The best shape of cluster for the attractive Hubbard model on the lonsdaleite lattice at n = 1

Spin-½ electrons move on an infinite three-dimensional lattice with sites A, B, C and D in each cell. Each cell's bonds, with the far end's cell offset in brackets, are of two types:
  α: A–B, C–D
  β: B–C, C–B(1,0,0), C–B(0,1,0), D–A(0,0,1), D–A(1,0,1), D–A(0,1,1)
Each site has four bonds.

  H = −Σ_bonds t T_ij + Σ_sites (U/2) q_i²,

with T_ij = Σ_σ (c†_iσ c_jσ + h.c.) and q_i = n_i − 1. Here t = 1 and U = −6. There is n = 1 electron per site, and e is the ground-state energy per site.

Which of these clusters of four sites gives the highest lower bound on e? Sites are named by position, so B100 is site B of cell (1,0,0).
  (a) A000 B000 C000 D000
  (b) A000 B000 C000 B010
  (c) B000 C000 D000 B010
  (d) B000 C000 D000 A001

Bounds are rounded outwards (lower ones down, upper ones up). Gaps come from the printed numbers.

Averaging a ground state over the lattice's symmetries keeps its energy and gives equivalent terms equal means. All sites are equivalent. So if a cluster operator h has the same total coefficient, for each type of term, as one cell of H, then 4e = ⟨h⟩, which is at least the lowest level λ of h over all sectors of particle number and Sᶻ. Particle–hole symmetry makes a chemical potential unnecessary. A cluster's means refer to the lowest state of h, or to a mixture if there are several. A cell has two α bonds and six β bonds, so with the sites numbered as listed, equal weights are:
cluster | bonds | shape | weight of a bond (α, β) | of a site
(a) | α 12 34, β 23 | path | 1, 6 | 1
(b) | α 12, β 23 34 | path | 2, 3 | 1
(c) | α 23, β 12 24 | star | 2, 3 | 1
(d) | α 23, β 12 34 | path | 2, 3 | 1

Upper bounds come from trial states. Uncorrelated sites, filled at random so as to minimize just the on-site terms, have energy −3. A Hartree–Fock state (densities that differ by up to 1.60 on equivalent sites) gives e ≤ −3.6179. Separate rods holding 3/4 of the bonds, in matrix-product states of bond dimension 50, give e ≤ −3.5170. A gap is the distance from a lower bound to −3.6179, relative to the energy −3 + 3.6179 = 0.6179 gained over the uncorrelated sites.

N lists the particle numbers in one optimal mixture, with uncertified probabilities.
cluster | equal weights | optimized weights | gap | N | seconds
(a) | −5.3989 | −4.9770 | 220% | 4 | <0.1
(b) | −4.7750 | −4.6290 | 164% | 4 | <0.1
(c) | −4.5318 | −4.2762 | 107% | 2 (0.290), 3 (0.064), 4 (0.291), 5 (0.064), 6 (0.291) | <0.1
(d) | −4.9860 | −4.9770 | 220% | 4 | <0.1

Cluster (c) is best either way. Reweighting helps (a) most, by 0.4219.

The weights of (d) round to
  h = −2 T_23 − 6(T_12 + T_34)/2 − 2.35(q_1² + q_4²)/2 − 9.65(q_2² + q_3²)/2.
With 0, 1, 2, … electrons the lowest levels are about −12.00, −13.11, −16.68, −17.44, −19.908, −17.44, −16.68, −13.11, −12.00. The proved minimum gives e ≥ −19.9078/4 ≥ −4.9770.

The weights of (b) round to
  h = −2 T_12 − 4 T_23 − 2 T_34 − 0.61 q_1² − 5.39 q_2² − 5.39 q_3² − 0.61 q_4².
The levels are about −12.00, −13.04, −17.50, −17.61, −18.516, −17.61, −17.50, −13.04, −12.00. The proved minimum gives e ≥ −18.5159/4 ≥ −4.6290.

For (c), h is the sum over rows of the coefficient times the average of the operators.
operators | equal share | mean at equal shares (uncertified) | optimized coefficient, rounded
q_i², total −12:
  q_1², q_4² | 1/2 | 0.80 | −1.18
  q_2² | 1/4 | 0.64 | −10.9
  q_3² | 1/4 | 0.91 | 0.08
The terms that leave no choice add −2 T_23 − 6(T_12 + T_24)/2.
The levels are about −12.00, −13.37, −17.105, −17.103, −17.105, −17.103, −17.105, −13.37, −12.00. The proved minimum gives e ≥ −17.1048/4 = −4.2762. Equal weights let ⟨q_3²⟩ exceed ⟨q_2²⟩ by 0.27, and the optimum brings both to about 0.76.

The gap 0.6583 of (c) splits among the terms of H by the difference of their uncertified means:
term | coefficient per site | mean in the bound | in the best trial state | part of the gap
T_ij on α bonds | −0.5 | 0.7590 | 0.5799 | 0.0896
T_ij on β bonds | −1.5 | 1.0858 | 0.5785 | 0.7610
q_i² | −3 | 0.7560 | 0.8201 | −0.1923

Two shapes can share H, each adding its own λ. Pairing (c) with (a), (b) or (d) gains nothing at this precision.

Result: −4.2762 ≤ e ≤ −3.6179, a gap of 107%. The lower bound comes from cluster (c), as worked above.

With U tripled, the optimized bounds become (a) −9.9516, (b) −9.6707, (c) −9.5007 and (d) −9.9516, so the lead is unchanged.